Closing an energy window from both sides: three empty orbitals and three lone pairs of SiO²⁺ at 2.30 Å

SiO²⁺, with its nuclei 2.30 Å apart along z. We keep 6 electrons in 8 localized RHF/cc-pVTZ orbitals, and freeze the other 14. Filled in the mean field: 1 = s(O), 2 = px(O), 3 = py(O). Empty: 4 = px(Si), 5 = py(Si), 6 = pz(O), 7 = outer py(O), 8 = outer px(O). Outer orbitals lie beyond the valence shells.

H = Σ h_pq E_pq + ½ Σ (pq|rs)(E_pq E_rs − δ_qr E_ps), where E_pq = a_p†a_q + b_p†b_q, and a and b annihilate up and down electrons. Our bounds are for this finite model, defined by these rounded integrals, with h_pq = h_qp, (pq|rs) = (qp|rs) = (rs|pq) and all others zero. Repulsion integrals under 8 were replaced by their mean field. All energies are in millihartree.
h11 = −5277, h22 = −4585, h33 = −4585, h44 = −1871, h55 = −1871, h66 = −4637, h77 = −2847, h88 = −2847, h16 = 48, h24 = 321, h28 = −949, h35 = 321, h37 = −949, h48 = 307, h57 = 307
(11|11) = 800, (11|22) = 765, (11|33) = 765, (11|44) = 223, (11|55) = 223, (11|66) = 777, (11|77) = 646, (11|88) = 646, (22|22) = 787, (22|33) = 710, (22|44) = 222, (22|55) = 218, (22|66) = 723, (22|77) = 614, (22|88) = 666, (33|33) = 787, (33|44) = 218, (33|55) = 222, (33|66) = 723, (33|77) = 666, (33|88) = 614, (44|44) = 372, (44|55) = 331, (44|66) = 221, (44|77) = 218, (44|88) = 224, (55|55) = 372, (55|66) = 221, (55|77) = 224, (55|88) = 218, (66|66) = 819, (66|77) = 624, (66|88) = 624, (77|77) = 611, (77|88) = 558, (88|88) = 611
(12|12) = 154, (13|13) = 154, (16|16) = 156, (17|17) = 39, (18|18) = 39, (23|23) = 38, (24|24) = 13, (26|26) = 40, (27|27) = 17, (28|28) = 164, (35|35) = 13, (36|36) = 40, (37|37) = 164, (38|38) = 17, (45|45) = 21, (48|48) = 12, (57|57) = 12, (67|67) = 17, (68|68) = 17, (78|78) = 26
(11|16) = −18, (11|24) = −70, (11|28) = 205, (11|35) = −70, (11|37) = 205, (11|48) = −60, (11|57) = −60, (22|16) = −8, (22|24) = −74, (22|28) = 212, (22|35) = −64, (22|37) = 190, (22|48) = −62, (22|57) = −56, (33|16) = −8, (33|24) = −64, (33|28) = 190, (33|35) = −74, (33|37) = 212, (33|48) = −56, (33|57) = −62, (44|16) = −25, (44|24) = 17, (44|35) = 13, (44|48) = 12, (44|57) = 8, (55|16) = −25, (55|24) = 13, (55|35) = 17, (55|48) = 8, (55|57) = 12, (66|16) = 9, (66|24) = −66, (66|28) = 199, (66|35) = −66, (66|37) = 199, (66|48) = −57, (66|57) = −57, (77|24) = −51, (77|28) = 167, (77|35) = −57, (77|37) = 184, (77|48) = −49, (77|57) = −55, (88|24) = −57, (88|28) = 184, (88|35) = −51, (88|37) = 167, (88|48) = −55, (88|57) = −49
(12|14) = −20, (12|18) = 40, (12|68) = 8, (13|15) = −20, (13|17) = 40, (13|67) = 8, (16|28) = 10, (16|37) = 10, (23|27) = 12, (23|38) = 12, (23|78) = 27, (24|28) = −34, (24|35) = 11, (24|37) = −29, (24|48) = 8, (26|68) = 12, (27|38) = 17, (27|78) = 9, (28|35) = −29, (28|37) = 130, (28|48) = −26, (28|57) = −22, (35|37) = −34, (35|57) = 8, (36|67) = 12, (37|48) = −22, (37|57) = −26, (38|78) = 9, (48|57) = 9

We want a narrow window on the energy E of the lowest singlet. Is the lower bound or the trial state more at fault? The variational 2-RDM (two-electron reduced density matrix) lower bound, or bootstrap, is a semidefinite program. Its unknowns are the one- and two-body moments (expectation values), and it minimizes ⟨H⟩ under conditions that the true state meets. The moments that it finds, the minimizer, need not be those of any state. They can be taken real, and averaged over spin rotations and the changes of orbitals' signs that leave H unchanged. We start with the sum rules ⟨N⟩ = 6, ⟨E_pq N⟩ = 6⟨E_pq⟩ and ⟨S²⟩ = 0, and with ⟨O†O⟩ ≥ 0 for every O that removes two electrons (the P condition), adds two (Q) or moves one (G). At each step we try further conditions, going on to larger ones, up to a limit, if none gains much. We shortlist them by their results, and from that list keep the cheapest that gains at least half as much as the best. We then try some larger trial states, and take the smallest that would gain more than that condition did. As if full CI were out of reach, we allow at most 999 coefficients.

For orbital 1, say, α1 = a1†a1, β1 = b1†b1, α1′ = 1 − α1, n1 = E11, m1 = 2 − n1, S1 is its spin, and z1, s1 and d1 project on zero, single and double occupation. A configuration lists the number of electrons in each orbital. The upper bound comes from a cheap configuration-interaction (CI) trial state, here CI in the configurations 22200000, 22000200, 20200200, 21100011, 02200200, 22000020 and 20200002, at −18315.321. Its main configurations, with their weights rounded down, are 22200000 87.3%, 22000200 5.7%, 20200200 5.7%, 21100011 0.45%, 02200200 0.23%, 22000020 0.23%. We start from the minimizer's likeliest configuration, and add others, now and later, in order of their gains in perturbation theory. Numbers are computed in floating point unless they are called proved. Proved bounds are rounded outwards. Unproved energies and gains can be off by 1 in their last digit, as we round them so that they add up. Working uses the printed numbers, an expectation value given without working uses the unrounded moments, and a 0 may be a small number rounded.

Step 1. P, Q and G give −18329.006, which leaves a gap of 13.685. We show a few of the moments, rounded, in units of 10⁻⁵. We mostly pick ones that differ a lot from the trial state's, or that a test below depends on.
moment | meaning | trial state | minimizer
m2 | holes in px(O) | 12422 | 18888
n6 | electrons in pz(O) | 23461 | 34700
z1 | s(O) empty | 236 | 291
m2n4 | holes in px(O) times electrons in px(Si) | 0 | 799
S1·S3 | spin correlation of s(O) and py(O) | 0 | 20
S2·S4 | spin correlation of px(O) and px(Si) | 0 | −351
E42E73 | electrons from px(O) to px(Si) and from py(O) to outer py(O) | 0 | 5860
Against the trial state, the minimizer changes the terms of H that move no electrons by +13.95. Among the others, it saves most on moving two electrons from px(O) and py(O) to px(Si) and outer py(O) (−3.40), then two electrons from px(O) and py(O) to py(Si) and outer px(O) (−3.40), then a pair from px(O) to pz(O) (−2.91).

Erdahl's T1 condition is ⟨O†O + OO†⟩ ≥ 0 for any sum O of products of three annihilators. The three-body terms cancel. T2 is like T1, but for products of a creator followed by two annihilators. The negative eigenvalues of the whole T1 matrix, over spin orbitals, add up to −3464 in those units, with most weight on products of the orbitals 266 (9%), 366 (9%), 128 (9%) and 137 (9%). Those of T2 add up to −17708, led by 2†17 (4%), 3†18 (4%), 6†28 (4%) and 6†37 (4%).

To find the numbered tests, we scan thousands of simple inequalities at the minimizer, and pick a few that it breaks, favouring short ones with a large estimated gain.

(1) W = S1·S8 − S1·S3 vanishes unless s(O) has an unpaired electron. If only orbital 8 has one too, W ≥ −¾, and if only 3 has, W ≥ −¼. If both have, W is 0 in the quartet and ±½√3 in the doublets. So, rounding down, W ≥ −⅞ s1.
⟨⅞ s1 + S1·S8 − S1·S3⟩ = ⅞(4) + (−10) − 20 = −26.5, which is impossible. The trial state gives 0.

(2) An odd number of electrons in px(O) and px(Si) leaves a net spin. With Y = m2 − n4 − 1 and T = S2 + S4 + 2 S8, Y + 2Tz is odd, so its square is at least 1, and averaging over rotations gives 3Y² + 4T² ≥ 3.
⟨Y²⟩ = ⟨1 − m2 + 3 n4 + 2 z2 + 2 d4 − 2 m2n4⟩ = 100000 − 18888 + 3(639) + 2(8670) + 2(34) − 2(799) = 98839
⟨T²⟩ = ⟨¾ s2 + ¾ s4 + 3 s8 + 2 S2·S4 + 4 S2·S8 + 4 S4·S8⟩ = ¾(1548) + ¾(572) + 3(528) + 2(−351) + 4(−395) + 4(−66) = 628
⟨3Y² + 4T² − 3⟩ = 3(98839) + 4(628) − 300000 = −971, which is impossible. The trial state gives 234.

T2′ extends T2 by letting each of its two squares add its own single annihilators, on any of the same orbitals, to O. Braces limit O to some orbitals. Three sets in braces give the orbitals for each of O's three factors. Doublet or quartet limits O to that spin. We can ask that a few orbitals have a positive reduced density matrix, with only the electron numbers and spins that the other orbitals can complete. Its higher moments are new unknowns, shared with any other condition on those orbitals.
A condition's cost is its number of Lagrange multipliers: one for an equation or inequality, and r(r + 1)/2 for each spin block with r rows, which makes 6304 for P, Q and G. Its least eigenvalue is that of its matrix at the current minimizer, in the moments' units, with a row for each distinct product of operators. Its gain is the rise in the bound when we add it and solve again. A density matrix has a row for each allowed state. Higher moments are chosen to make the least eigenvalue as large as possible, even where kept conditions share them.
To search for good orbitals for a type of condition, we estimate the gains of many choices, solve with up to three of the most promising, and list the best. Other candidates may just take the orbitals of a numbered test. In all we solve with 21 conditions, and list 9. From a long list like this one we also drop some at random, but never the best of all.
condition | cost | least eigenvalue | gain
quartet T2 on {2,4,8} | 45 | −44 | 0.131
density matrix of {1,3,8} | 105 | −3.4 | 0.044
(2) for every choice of orbitals | 168 | – | 0.166
(1) for every choice of orbitals | 336 | – | 0.047
T2′ on {2,4,8} | 606 | −44 | 0.131
quartet T2 on {4,5,7,8}†{1,3,7,8}{2,3,7,8} | 820 | −51 | 0.257
density matrix of {2,4,7,8} | 902 | −1.3 | 0.393
quartet T2 on {2,3,5,7,8}†{2,3,7,8}{3,4,5,7,8} | 2485 | −79 | 0.934
T1 on {1,2,3,6,7,8} | 2695 | −206 | 0.254
We keep quartet T2 on {2,3,5,7,8}†{2,3,7,8}{3,4,5,7,8}, and the gap falls to 12.751.

We can also lower the upper bound. The trial state has 8 coefficients, one for each spin-adapted configuration, and we try some with more.
trial state | coefficients | fall in energy
the same CI with 21110010 and 21101001 added | 12 | 2.645
the same CI with 21110010, 21101001, 22001010 and 20210001 added | 14 | 4.354
the same CI with 21110010, 21101001, 22001010, 20210001, 20000220, 20000202, 21111000, 02200020 and 02200002 added | 20 | 6.565
CISDTQ (up to four electrons moved from 22200000) | 901 | 9.833
We move to the same CI with 21110010 and 21101001 added, at −18317.966, and the gap falls to 10.106.

Step 2.
moment | meaning | trial state | minimizer
m2 | holes in px(O) | 11976 | 18742
n6 | electrons in pz(O) | 22339 | 34151
S1·S2 | spin correlation of s(O) and px(O) | 0 | 26
S1·S8 | spin correlation of s(O) and outer px(O) | 0 | −17
E62² | a pair from px(O) to pz(O) | −43784 | −52161

The negative eigenvalues of T1 add up to −2928, led by 266 (13%), 366 (13%), 128 (7%) and 137 (6%). Those of T2 add up to −10893, led by 6†28 (6%), 6†37 (6%), 6†38 (4%) and 6†27 (4%).

(3) The spin of s(O) can't pair fully with px(Si), py(Si), outer py(O) and outer px(O) at once. They have spin j ≤ 2, and its product with a spin ½ is at least −(j + 1)/2. So S1·(S4 + S5 + S7 + S8) ≥ −(3/2) s1.
⟨(3/2) s1 + S1·S4 + S1·S5 + S1·S7 + S1·S8⟩ = (3/2)(8) + (−11) + (−11) + (−17) + (−17) = −44, which is impossible. The trial state gives 0.

(4) The spin of px(O) can couple to s(O) only while that holds one electron, and S1·S2 is −¾ in a singlet and ¼ in a triplet. So S1·S2 ≤ ¼ s1.
⟨¼ s1 − S1·S2⟩ = ¼(8) − 26 = −24, which is impossible. The trial state gives 0.

We solve with 22 conditions, and list 9.
condition | cost | least eigenvalue | gain
(3) alone | 1 | – | 0.035
(4) alone | 1 | – | 0.017
(4) for every choice of orbitals | 56 | – | 0.047
density matrix of {1,2,6,8} | 902 | −3.3 | 0.243
density matrix of {2,4,7,8} | 902 | −0.37 | 0.063
quartet T2 on {1,2,3,6,8}†{1,3,5,6,7,8}{2,3,5,6,7,8} | 5565 | −172 | 0.313
T1 on {1,2,3,5,6}{1,2,3,5,6}{2,3,4,5,6,7,8} | 7490 | −277 | 0.230
T2 on {1,2,3,6,7}†{1,3,6}{2,3,4,7,8} | 13070 | −159 | 0.262
all of T1 | 15792 | −392 | 0.359
We keep the density matrix of {1,2,6,8}, and the gap falls to 9.863.

trial state | coefficients | fall in energy
the same CI with 22001010 and 20210001 added | 14 | 1.709
multireference CISD (up to two electrons moved from 22200000, 22000200 or 20200200) | 294 | 6.580
CISDT (up to three electrons moved from 22200000) | 466 | 4.663
CISDTQ (up to four electrons moved from 22200000) | 901 | 7.188
We move to the same CI with 22001010 and 20210001 added, at −18319.675, and the gap falls to 8.154.

Step 3. The unit is now 10⁻⁴.
moment | meaning | trial state | minimizer
m2 | holes in px(O) | 1169 | 1851
n6 | electrons in pz(O) | 2164 | 3377
m1n7 | holes in s(O) times electrons in outer py(O) | 0 | 41
E62² | a pair from px(O) to pz(O) | −4313 | −5194
E13E76 | electrons from py(O) to s(O) and from pz(O) to outer py(O) | 0 | −26
Against the trial state, the minimizer changes the terms of H that move no electrons by +9.58. Among the others, it saves most on moving a pair from px(O) to pz(O) (−3.53), then a pair from py(O) to pz(O) (−3.39), then an electron from py(O) to outer py(O) (−1.79).

The negative eigenvalues of T1 add up to −248, led by 137 (15%), 266 (14%), 366 (7%) and 268 (6%). Those of T2 add up to −820, led by 6†37 (8%), 3†26 (6%), 2†17 (4%) and 3†17 (4%).

(5) An odd number of electrons in s(O), py(O) and outer py(O) leaves a net spin. With Y = m1 + m3 − n7 − 1 and T = S1 − S3 − S7, Y + 2Tz is odd, so 3Y² + 4T² ≥ 3.
⟨Y²⟩ = ⟨1 − m1 − m3 + 3 n7 + 2 z1 + 2 z3 + 2 d7 + 2 m1m3 − 2 m1n7 − 2 m3n7⟩ = 10000 − 47 − 1846 + 3(120) + 2(23) + 2(854) + 2(28) + 2(19) − 2(41) − 2(187) = 9859
⟨T²⟩ = ⟨¾ s1 + ¾ s3 + ¾ s7 − 2 S1·S3 − 2 S1·S7 + 2 S3·S7⟩ = ¾(1) + ¾(137) + ¾(64) − 2(2) − 2(−1) + 2(−39) = 71.5
⟨3Y² + 4T² − 3⟩ = 3(9859) + 4(71.5) − 30000 = −137, which is impossible. The trial state gives 11.8.

(6) This tests the amplitude for moving two electrons from py(O) and pz(O) to s(O) and outer py(O) with the T2 operators u = b1†a1b3, v = a6†a1a7 and w = b6†a1b7, writing (u,v) for ⟨u†v + vu†⟩.
(u,u) = ⟨α1β1′β3 + α1′β1β3′⟩ = ⟨½ m1 − z1 − ⅔ S1·S3⟩ = ½(47) − 23 − ⅔(2) ≈ −0.8, which is already impossible
(v,v) = ⟨α1α6′α7 + α1′α6α7′⟩ = ⟨½ n7 + ¼ m1n6 − ¼ m1n7 − ¼ n6n7 − ⅓ S1·S6 + ⅓ S1·S7 − ⅓ S6·S7⟩ = ½(120) + ¼(68) − ¼(41) − ¼(50) − ⅓(−1) + ⅓(−1) − ⅓(−3) ≈ 55
(w,w) = ⟨α1β6′β7 + α1′β6β7′⟩ = ⟨½ n7 + ¼ m1n6 − ¼ m1n7 − ¼ n6n7 + ⅓ S1·S6 − ⅓ S1·S7 − ⅓ S6·S7⟩ = ½(120) + ¼(68) − ¼(41) − ¼(50) + ⅓(−1) − ⅓(−1) − ⅓(−3) ≈ 55
(u,v) = ⟨a7†b1†b3a6⟩ = ⟨⅓ E13E76 + ⅙ E73E16⟩ = ⅓(−26) + ⅙(24) ≈ −4.7
(u,w) = ⟨b1†b7†b6b3⟩ = ⟨⅙ E13E76 − ⅙ E73E16⟩ = ⅙(−26) − ⅙(24) ≈ −8.3
(v,w) = ⟨a6†b7†b6a7⟩ = ⟨−⅔ S6·S7⟩ = −⅔(−3) = 2
For O = 10u + v + w, (O,O) = 100(−0.8) + 55 + 55 + 20(−4.7) + 20(−8.3) + 2(2) = −226, which is impossible. The trial state gives 154.

We solve with 7 conditions, and list 6.
condition | cost | least eigenvalue | gain
density matrix of {1,3,7} | 105 | −0.47 | 0.101
density matrix of {1,3,6,7} | 902 | −0.32 | 0.260
T1 on {1,2,3,5,6,7,8} | 6958 | −22 | 0.189
all of T1 | 15792 | −32 | 0.274
T2′ on {1,3,4,5,6,7,8}†{1,2,3,6}{3,6,7,8} | 26764 | −16 | 0.703
T2 on {2,3,4,6,7,8} | 27531 | −20 | 0.279
We keep T2′ on {1,3,4,5,6,7,8}†{1,2,3,6}{3,6,7,8}, and the gap falls to 7.451.

trial state | coefficients | fall in energy
the same CI with 20000220 and 20000202 added | 16 | 1.489
the same CI with 20000220, 20000202, 21111000, 02200020, 02200002, 21210000, 22101000 and 20000022 added | 23 | 3.025
CI with no singly occupied orbital (DOCI) | 56 | −14.910
CISD (up to two electrons moved from 22200000) | 136 | 2.256
We move to the same CI with 20000220 and 20000202 added, at −18321.164, and the gap falls to 5.962.

Step 4.
moment | meaning | trial state | minimizer
m2 | holes in px(O) | 1428 | 1971
m2n4 | holes in px(O) times electrons in px(Si) | 15 | 81
m2n6 | holes in px(O) times electrons in pz(O) | 2636 | 3612
S2·S4 | spin correlation of px(O) and px(Si) | −4 | −34
E62² | a pair from px(O) to pz(O) | −4745 | −5445

The negative eigenvalues of T1 add up to −112, led by 337 (13%), 266 (9%), 228 (9%) and 338 (7%). Those of T2 add up to −340, led by 3†26 (9%), 2†36 (8%), 6†38 (5%) and 6†37 (5%).

(7) An odd number of electrons in s(O), px(O), px(Si) and outer px(O) leaves a net spin. With Y = m1 + m2 − n4 − n8 − 1 and T = S1 − S2 − S4 − S8, Y + 2Tz is odd, so 3Y² + 4T² ≥ 3.
⟨Y²⟩ = ⟨1 − m1 − m2 + 3 n4 + 3 n8 + 2 z1 + 2 z2 + 2 d4 + 2 d8 + 2 m1m2 − 2 m1n4 − 2 m1n8 − 2 m2n4 − 2 m2n8 + 2 n4n8⟩ = 9976
⟨T²⟩ = ⟨¾ s1 + ¾ s2 + ¾ s4 + ¾ s8 − 2 S1·S2 − 2 S1·S4 − 2 S1·S8 + 2 S2·S4 + 2 S2·S8 + 2 S4·S8⟩ = 8
⟨3Y² + 4T² − 3⟩ = 3(9976) + 4(8) − 30000 = −40, which is impossible. The trial state gives 11.5.

Three-positivity is ⟨O†O⟩ ≥ 0 for every O with terms of degree one and three, with the three-body moments as new unknowns.
condition | cost | least eigenvalue | gain
density matrix of {1,2,4,8} | 902 | −0.03 | 0.031
T2 on {2,3,5,7,8} | 9150 | −1.8 | 0.035
three-positivity on {2,3,5,7,8} | 21330 | −4.8 | 0.490
quartet T2 | 25200 | −17 | 0.199
T2 on {2,3,4,6,7,8} | 27531 | −11 | 0.097
T2′ on {2,3,4,5,6,7,8}†{2,3,7}{1,2,3,4,6,7,8} | 36193 | −5.3 | 0.759
We keep three-positivity on {2,3,5,7,8}, and the gap falls to 5.472.

trial state | coefficients | fall in energy
CI with a fixed number of electrons in each group of orbitals (2 in {1,8}, 2 in {2,6}, 2 in {3,7}, 0 in {4}, 0 in {5}) | 37 | −27.242
multireference CISD (up to two electrons moved from 22200000 or 22000200) | 228 | 3.094
multireference CISD (up to two electrons moved from 22200000, 22000200 or 20200200) | 294 | 3.382
CISDTQ (up to four electrons moved from 22200000) | 901 | 3.990
We move to multireference CISD (up to two electrons moved from 22200000 or 22000200), at −18324.258, and the gap falls to 2.378.

Step 5.
moment | meaning | trial state | minimizer
m2 | holes in px(O) | 1405 | 1733
n6 | electrons in pz(O) | 2758 | 2983
m2n6 | holes in px(O) times electrons in pz(O) | 2527 | 3102
E62² | a pair from px(O) to pz(O) | −4614 | −5041
E82E73 | electrons from px(O) to outer px(O) and from py(O) to outer py(O) | −1174 | −1232
Against the trial state, the minimizer changes the terms of H that move no electrons by +4.32. Among the others, it saves most on moving a pair from px(O) to pz(O) (−1.71), then two electrons from px(O) and py(O) to outer py(O) and outer px(O) (−1.43), then an electron from py(O) to outer py(O) (−0.62).

The negative eigenvalues of T1 add up to −90, led by 337 (15%), 228 (11%), 137 (8%) and 338 (7%). Those of T2 add up to −264, led by 3†26 (11%), 2†36 (8%), 6†37 (5%) and 6†38 (4%).

condition | cost | least eigenvalue | gain
quartet T2 on {2,3,4,5,6,7,8} | 10878 | −13 | 0.120
all of T1 | 15792 | −16 | 0.110
three-positivity on {1,2,4,6,8} | 21330 | −1.4 | 0.082
T2 on {2,3,4,6,7,8} | 27531 | −9.4 | 0.060
T2′ on {2,3,4,5,6,7,8}†{2,3,7}{1,2,3,4,6,7,8} | 36193 | −3.6 | 0.382
We keep T2′ on {2,3,4,5,6,7,8}†{2,3,7}{1,2,3,4,6,7,8}, and the gap falls to 1.996.

trial state | coefficients | fall in energy
the same CI with 20000022, 00200202 and 01100211 added | 232 | 0.361
the same CI with 20000022, 00200202, 01100211, 01210200, 01200201, 20001012, 20010021 and 21011010 added | 238 | 0.621
multireference CISD (up to two electrons moved from 22200000, 22000200 or 20200200) | 294 | 0.288
CISDTQ (up to four electrons moved from 22200000) | 901 | 0.896
We move to the same CI with 20000022, 00200202, 01100211, 01210200, 01200201, 20001012, 20010021 and 21011010 added, at −18324.879, and the gap falls to 1.375.

We stop here, at our limit of five steps.

These five additions cost 87674. Leaving out each addition in turn would lose 0.032, 0.139, 0.108, 0.113 and 0.382. For comparison, with the last trial state, P, Q and G would leave 3.571 with all of T1 at a cost of 15792, or 0.556 with all of T2′ at a cost of 164856.

For the conditions that we kept, the Lagrange multipliers write H as a constant plus terms with nonnegative expectation values (a sum-of-squares certificate, too long to print). Rounding them and the trial state, checking in exact arithmetic and rounding the result outwards proves −18326.255 ≤ E ≤ −18324.878.
Evaluating the certificate in the trial state shows where the remaining gap is, rounded so as to add up: 0.144 in P, 0.273 in Q, 0.312 in G, 0.015 in quartet T2 on {2,3,5,7,8}†{2,3,7,8}{3,4,5,7,8}, 0.070 in the density matrix of {1,2,6,8}, 0.051 in T2′ on {1,3,4,5,6,7,8}†{1,2,3,6}{3,6,7,8}, 0.110 in three-positivity on {2,3,5,7,8} and 0.400 in T2′ on {2,3,4,5,6,7,8}†{2,3,7}{1,2,3,4,6,7,8}. Full CI, which is affordable here, gives −18325.166, so 0.287 of the gap is the trial state's own error.